80 spins with all-to-all anisotropic exchange: bounds from sums of squares

80 spins ½ in a fully symmetric state have ferromagnetic couplings along x and antiferromagnetic ones along y, in a field (0, 0, 400). On the 81 states of S = 40, with [S_x, S_y] = iS_z,
H = −2 S_x² + S_y² − 400 S_z.
Bound the lowest eigenvalue E.

Bounds are rounded outwards (lower ones down, upper ones up). Gaps come from the printed numbers, unless stated otherwise.

A coherent state along the unit vector n has ⟨S_x²⟩ = 1580 n_x² + 20, so ⟨H⟩ = −3160 n_x² + 1580 n_y² − 16000 n_z − 20. At n = (0, 0, 1), E ≤ −16020.0. At the unrounded minimum the curvatures of ⟨H⟩/S are 242.0 and 479.0, so harmonic fluctuations would lower its −16020.00 by (√479.0 − √242.0)²/4, to −16030.02 (uncertified). With m the projection on the unrounded best n, the states m = 39 and 38 lie 361 and 722 above m = 40, and |⟨40|H|38⟩| ≈ 84.3. Mixing m ≥ 38 gives E ≤ −16029.71, m ≥ 36 gives E ≤ −16030.09 and m ≥ 32 gives E ≤ −16030.10.

Berezin–Lieb. H is an integral over coherent-state projectors, which resolve the identity, of a function found by S_x → 41 n_x and S_x² → 41·41.5 n_x² − 20.5. So E is at least that function's minimum on the sphere. The function is −3403 n_x² + 1701.5 n_y² − 16400 n_z + 20.5. Adding 8201.23 (n² − 1) and completing squares, E ≥ 20.5 − 8201.23 − 8200²/8201.23 ≥ −16379.6.

Real squares. Adding 4.94 times the Casimir S_x² + S_y² + S_z² = 1640 gives H + 8101.6 = 2.94 S_x² + 5.94 S_y² + 4.94 S_z² − 400 S_z. Completing each square, E ≥ −8101.6 − 200²/4.94 ≥ −16198.8. Equality would need the sharp values S_x = 0, S_y = 0 and S_z ≈ 40.5, against ΔS_x ΔS_y ≥ |⟨S_z⟩|/2 ≈ 20.25.

Complex squares are positive too, and bring in the commutators:
A = 2.9514 S_x + 4.191 iS_y, A†A = 8.71076196 S_x² + 17.564481 S_y² − 12.3693174 S_z,
B = 4.9514 S_z − 197.9045, B†B = 24.51636196 S_z² − 1959.8086826 S_z + 39166.19112025.
With 4.9514 times the Casimir,
H + 8120.296 = 2.9514 S_x² + 5.9514 S_y² + 4.9514 S_z² − 400 S_z = A†A/2.9514 + B†B/4.9514 + r S_y² − 197.9045²/4.9514,
where r = 5.9514 − 4.191²/2.9514 ≈ 0.00016 > 0. So E ≥ −8120.296 − 197.9045²/4.9514 ≥ −16030.43.

Diagonalization gives E ≤ −16030.1078, which is about 10.1 below the best coherent state's −16020.00. Gaps are shares of that 10.1. The ground state's unrounded moments give ⟨A†A/2.9514⟩ ≈ 0.010, ⟨B†B/4.9514⟩ ≈ 0.30 and ⟨r S_y²⟩ ≈ 0.0023. The best sums of squares of polynomials of degree d in the spin give these bounds, beside the (uncertified) moments of their dual solutions. Each row has its own certificate, which isn't printed, so d = 1 can beat the rounded squares above.
d | operators | E ≥ | gap | ⟨S_x²⟩ | ⟨S_y²⟩ | ⟨S_z²⟩ | ⟨S_z⟩ | time
1 | 4 | −16030.4184 | 3.1% | 28.38 | 14.07 | 1597.55 | 39.97 | 20 ms
2 | 9 | −16030.1079 | 0.00099% | 28.07 | 14.23 | 1597.70 | 39.97 | 60 ms
exact | – | −16030.1079 | – | 28.07 | 14.23 | 1597.70 | 39.97 | –

For other spins, with the linear terms multiplied by S/40, the energy, that scale and each method's gap are below. The row S = 40 uses the figures above, and the others unrounded ones.
S | E ≤ | scale | Berezin–Lieb | real squares | d = 1 | d = 2
10 | −1007.3 | 2.39 | 3641% | 1731% | 13% | ≤0.01%
20 | −4014.9 | 4.96 | 3517% | 1690% | 6.2% | ≤0.01%
40 | −16030.1 | 10.1 | 3460% | 1670% | 3.1% | 0.00099%
80 | −64060.4 | 20.4 | 3427% | 1659% | 1.5% | ≤0.01%